Order of two Bloch levels at k = (1, 0, 0) in a base-centred orthorhombic lattice with space group Cmcm

A particle in the infinite continuum has H = −∇² + V, with

V = 2.5 C₁ − C₂ + 3 C₃
C₁ = cos x cos y
C₂ = cos 2x
C₃ = cos x sin y sin z

The coordinates are the phases bᵢ·r of the conventional cell's reciprocal basis, so ∇² = ∂x² + 1.5∂y² + 2∂z², with energies in units of ħ²b₁²/2m. Reciprocal vectors G = (h, j, l) have integer entries with h + j even, and |G|² = h² + 1.5j² + 2l².

At Bloch vector k = (1, 0, 0), sector A is even under (x, y, z) → (x, −y, z + π) and (x, −y, −z), and odd under (−x, y, z). Sector B is even under (−x, y, z), (x, −y, z + π) and (−x, −y, −z). Bound their lowest levels, E_A and E_B, and Δ = E_B − E_A.

Bounds are rounded outwards (lower ones down, upper ones up). Percentages, and bounds on Δ for this V, come from the printed numbers.

Term by term V ≥ −(2.5×1 + 1×1 + 3×1) = −6.5, and subdividing the cell proves V ≥ v = −4.91.

Sector A has symmetrized waves of kinetic energy 1, 5.5, 7, …, of which nine are needed.

function | kinetic energy t | mean square
f₁ = sin x | 1 | 1/2
f₂ = sin 2x cos y | 5.5 | 1/4
f₃ = sin x cos 2y | 7 | 1/4
f₄ = sin 2x sin y sin z | 7.5 | 1/8
f₅ = sin 3x | 9 | 1/2
f₆ = sin x sin 2y sin z | 9 | 1/8
f₇ = sin 3x cos 2y | 15 | 1/4
f₈ = sin 3x sin 2y sin z | 17 | 1/8
f₉ = sin 4x cos y | 17.5 | 1/4

C₁f₁ = (1/2) f₂
C₂f₁ = −(1/2) f₁ + (1/2) f₅
C₃f₁ = (1/2) f₄
Vf₁ = 0.5 f₁ + 1.25 f₂ + 1.5 f₄ − 0.5 f₅
C₁f₂ = (1/4) f₁ + (1/4) f₃ + (1/4) f₅ + (1/4) f₇
C₂f₂ = (1/2) f₉
C₃f₂ = (1/4) f₆ + (1/4) f₈
Vf₂ = 0.625 f₁ + 0.625 f₃ + 0.625 f₅ + 0.75 f₆ + 0.625 f₇ + 0.75 f₈ − 0.5 f₉

So f₁ has energy θ = 1 + 0.5 = 1.5, and squared couplings (after normalization) w₂ = 1.25²/2 = 0.78125, w₄ = 1.5²/4 = 0.5625 and w₅ = 0.5² = 0.25. Orthogonal to f₁ and f₂, H ≥ t + v ≥ 7 − 4.91 = 2.09. So E = 0.83 is a lower bound if the Schur complement of H − E on f₁ and f₂ is nonnegative. Each other function lowers that by at most the product of its couplings over t + v − E, which leaves 1/2 × [[a, b], [b, c]], with
a = 0.67 − 0.5625/1.76 − 0.25/3.26 ≥ 0.273
c = 2.335 − 0.1953125/1.26 − 0.53125/3.26 − 0.1953125/9.26 − 0.140625/11.26 − 0.125/11.76 ≥ 1.972
|b| = |0.625 + 0.3125/3.26| ≤ 0.721
As a > 0 and ac ≥ b², E_A ≥ 0.83. From above, f₁ + u f₂ has energy (1.5 + 1.25 u + 2.75 u²)/(1 + 0.5 u²), and u = −0.3 gives E_A ≤ 1.32.

Sector B starts at t = 1, 1.5, 3.5, …, of which eight are needed.

function | t | mean square
g₁ = cos x | 1 | 1/2
g₂ = cos y | 1.5 | 1/2
g₃ = sin y sin z | 3.5 | 1/4
g₄ = cos 2x cos y | 5.5 | 1/4
g₅ = cos x cos 2y | 7 | 1/4
g₆ = cos 2x sin y sin z | 7.5 | 1/8
g₇ = cos 3x | 9 | 1/2
g₈ = cos x sin 2y sin z | 9 | 1/8

C₁g₁ = (1/2) g₂ + (1/2) g₄
C₂g₁ = (1/2) g₁ + (1/2) g₇
C₃g₁ = (1/2) g₃ + (1/2) g₆
Vg₁ = −0.5 g₁ + 1.25 g₂ + 1.5 g₃ + 1.25 g₄ + 1.5 g₆ − 0.5 g₇
C₁g₂ = (1/2) g₁ + (1/2) g₅
C₂g₂ = g₄
C₃g₂ = (1/2) g₈
Vg₂ = 1.25 g₁ − g₄ + 1.25 g₅ + 1.5 g₈

Here θ = 1 − 0.5 = 0.5, and w₂ = 1.25² = 1.5625, w₃ = 1.5²/2 = 1.125, w₄ = 1.25²/2 = 0.78125, w₆ = 1.5²/4 = 0.5625 and w₇ = 0.5² = 0.25. Keeping g₁ and g₂, with E = −2.16 below 3.5 − 4.91:
a = 2.66 − 1.125/0.75 − 0.78125/2.75 − 0.5625/4.75 − 0.25/6.25 ≥ 0.717
c = 3.66 − 0.5/2.75 − 0.78125/4.25 − 0.5625/6.25 ≥ 3.204
|b| = |1.25 + 0.625/2.75| ≤ 1.478
As a > 0 and ac ≥ b², E_B ≥ −2.16. From above, g₁ + u g₂ has energy (0.5 + 2.5 u + 1.5 u²)/(1 + u²), and u = −0.68 gives E_B ≤ −0.34.

So far −3.48 ≤ Δ ≤ −1.17, which already puts B lower. Now let P project on a sector's n functions of least kinetic energy, listed above or not. Ritz's upper bound ignores the rest. Schur's lower bound keeps the couplings to them, but lowers V to −4.91 among them. Aronszajn's lowers W = V + 4.91 ≥ 0 to WP(PWP)⁻¹PW, and also bounds the second level, which Temple's inequality needs.

sector | n | Ritz (upper) | Schur | Aronszajn | Temple | (upper − best lower)/splitting | time
A | 1 | 1.50 | −0.04 | 0.10 | −14.00 | 68% | 4 ms
A | 3 | 1.32 | 0.85 | 0.89 | 0.64 | 21% | 4 ms
A | 7 | 1.148 | 1.137 | 1.137 | 1.117 | 0.53% | 3 ms
A | 16 | 1.14023 | 1.13977 | 1.13978 | 1.13812 | 0.022% | 4 ms
A | 36 | 1.1398706 | 1.1398638 | 1.1398640 | 1.1398172 | 0.00032% | 5 ms
B | 1 | 0.50 | −3.85 | −3.46 | no bound | 191% | 4 ms
B | 3 | −0.54 | −1.42 | −1.26 | −2.12 | 35% | 4 ms
B | 9 | −0.923 | −0.936 | −0.935 | −0.976 | 0.58% | 4 ms
B | 22 | −0.93176 | −0.93223 | −0.93221 | −0.93515 | 0.022% | 5 ms
B | 49 | −0.9321462 | −0.9321475 | −0.9321475 | −0.9321624 | 6.3×10⁻⁵% | 7 ms

Hence −2.0720181 ≤ Δ ≤ −2.0720102, and B is lower. Among all the levels at this k (uncertified), E_A is band 3 and E_B is band 1.

First-order perturbation theory gives Δ = −1. Second order gives 1.5 − 0.78125/4.5 − 0.5625/6.5 − 0.25/8 ≈ 1.209 for A, which is provably too high, by about 3.3% of |Δ|. For B it gives 0.5 − 1.5625/0.5 − 1.125/2.5 − 0.78125/4.5 − 0.5625/6.5 − 0.25/8 ≈ −3.366, which is provably too low, by about 117% of |Δ|.

With λV in place of V, the two unrounded second-order sums predict Δ ≈ −λ − 3.575 λ².

λ | predicted | certified Δ
−1 | −2.58 | [−0.305, −0.304]
0.25 | −0.473 | [−0.407, −0.406]
0.5 | −1.39 | [−0.943, −0.942]
1 | −4.58 | [−2.08, −2.07]
2 | −16.3 | [−4.06, −4.05]
4 | −61.2 | [−6.69, −6.68]